Is there a gap in a qubit chain with the moves 010 ↔ 100 and 011 ↔ 101?

Each site of an infinite chain has the states |0⟩, |1⟩, and H = Σhᵢ, where hᵢ acts on 3 consecutive sites as P₁ + P₂ + P₃, with orthogonal projectors on
P₁: 2|010⟩ − |100⟩
P₂: |011⟩ − |101⟩
P₃: the span of |001⟩, |110⟩, |111⟩
Bound Δ, the infimum of the positive spectrum over all finite defects and domain walls between zero-energy states.

All bounds are rounded outwards (lower ones down, upper ones up). The percentage width comes from the printed bounds, as does the percentage after “at least”, which is rounded down.

The moves conserve the count N(1). Up to period 3, the repeating pattern on which no term acts is 0.

Upper bounds. H maps a finite defect in such patterns only to other shapes and positions of it, and any positive level among these is at least Δ (z is the Bloch phase per step, tried at ±1). A search of hundreds of defects for low levels gave this example:
- …000 1 000… only hops, in steps of 1. On it 5H = 10 − 2z − 2z⁻¹. At z = 1 this is 6/5.

On 4 sites, h₁+h₂ splits the strings on which it acts into connected classes:
0001: 1
0010 0100 1000: [[9,−2,0], [−2,5,−2], [0,−2,1]]/5, characteristic polynomial (x − 1)(25x² − 50x + 1), eigenvalues (5 − 2√6)/5, 1, (5 + 2√6)/5
0011 0101 1001 (and 1 more with this spectrum): [[15,−5,0], [−5,13,−4], [0,−4,12]]/10, characteristic polynomial (x − 2)(10x² − 20x + 9), eigenvalues (10 − √10)/10, (10 + √10)/10, 2
0111 1011 1101: [[3,−1,0], [−1,2,−1], [0,−1,3]]/2, eigenvalues 1/2, 3/2, 2
1110 (and 1 more with this spectrum): 2

On 5 sites, h₁+h₂+h₃ has these lowest classes:
00001: 1
00010 00100 01000 10000: [[9,−2,0,0], [−2,10,−2,0], [0,−2,5,−2], [0,0,−2,1]]/5, characteristic polynomial (x − 1)(25x³ − 100x² + 97x − 2), eigenvalues 0.0211, 1, 1.59, 2.39
00011 00101 01001 10001: [[15,−5,0,0], [−5,23,−4,0], [0,−4,20,−4], [0,0,−4,12]]/10, characteristic polynomial (x − 1)(x − 2)(25x² − 100x + 86), eigenvalues 1, (10 − √14)/5, 2, (10 + √14)/5
00110 01010 01100 10010 10100 11000: [[25,−5,0,0,0,0], [−5,21,−4,−4,0,0], [0,−4,17,0,−5,0], [0,−4,0,20,−4,0], [0,0,−5,−4,15,−4], [0,0,0,0,−4,12]]/10, eigenvalues 0.700, 1.24, 1.75, 1.88, …
00111 01011 01101 10011 10101 11001: [[25,−5,0,0,0,0], [−5,18,−5,−4,0,0], [0,−5,20,0,−5,0], [0,−4,0,17,−5,0], [0,0,−5,−5,18,−4], [0,0,0,0,−4,22]]/10, characteristic polynomial 400x⁶ − 4800x⁵ + 23380x⁴ − 58960x³ + 80797x² − 56636x + 15679, eigenvalues 0.801, 1.54, 1.83, 2.21, …
01111 10111 11011 11101: [[5,−1,0,0], [−1,4,−1,0], [0,−1,4,−1], [0,0,−1,5]]/2, characteristic polynomial (x − 2)(x − 3)(2x² − 8x + 7), eigenvalues (4 − √2)/2, 2, (4 + √2)/2, 3

A short certificate, checked exactly, is M = 0.2{h₁,h₂} + 0.8{h₂,h₃} + {h₁,h₃} + ΣᵢΣ_P aᵢ(P) Pᵢ ≥ 0, where h = ΣP:
projector | a₁, a₂, a₃ | 1 − Σa
P₁ | 0.05, 1, −1.01 | 0.96
P₂ | −0.2, 0.2, 0.04 | 0.96
P₃ | 0.08, −0.1, 0.06 | 0.96
The anticommutators have total weight 1 at each distance up to 2, as in H², and farther terms commute and have products ≥ 0. So the translates of M add up to at most H² − 0.96H, and Δ ≥ 0.96.

Lower bounds. Let εₘ be the least nonzero level of m consecutive terms with open ends. Terms more than 2 apart commute, so their products are ≥ 0, and ‖h‖ ≤ 1. Squaring the block and adding its translates, as Knabe did, then gives Δ ≥ (mεₘ − 2²)/(m − 2), which no length below makes positive. More flexibly, a semidefinite program makes Σᵢⱼhᵢhⱼ/(m − |i − j|) − γΣhᵢ/m + Y⊗1 − 1⊗Y ≥ 0 on the block, where Y acts on the excited states of m − 1 terms, within each class of strings that they connect. Over all translates Y cancels and only distant products are missing, so H² ≥ γH and Δ ≥ γ.
m | largest matrix | εₘ ≥ | in the class of | unknowns in Y | γ | seconds
3 | 6 | 0.0210 | 00010 | 27 | 1.19999 | 0.05
4 | 10 | 0.0211 | 000010 | – | not run | 0.01
5 | 20 | 0.0211 | 0000010 | – | not run | 0.01
6 | 35 | 0.0211 | 00000010 | – | not run | 0.02
7 | 70 | 0.0211 | 000000010 | – | not run | 0.04
8 | 126 | 0.0211 | 0000000010 | – | not run | 0.08
9 | 252 | 0.0211 | 00000000010 | – | not run | 0.2

What mattered at m = 3. Each version of that inequality is limited by a worst block state (uncertified), whose products at distance 0, 1, … add up to about the best γ, in units of its energy. With Y = 0 it has 42, 57, 1% of its energy on successive terms, whereas Y forces equal shares.
version | % of its energy in the leading parts of h | products by distance | γ
Y = 0 | P₁: 64, P₃: 36 | 1.000, −1.504, 0.124 | none
full | P₃: 83, P₁: 17 | 1.000, 0.533, −0.333 | 1.19999

So 1.19999 ≤ Δ ≤ 6/5, a width of under 0.001% of the upper bound. The level ε₉ ≤ 0.0212, with 44, 54, 2, <1, ≈0, ≈0, ≈0, ≈0, ≈0% of its energy on successive terms, lies at least 98% below Δ: the ends put it inside the bulk gap.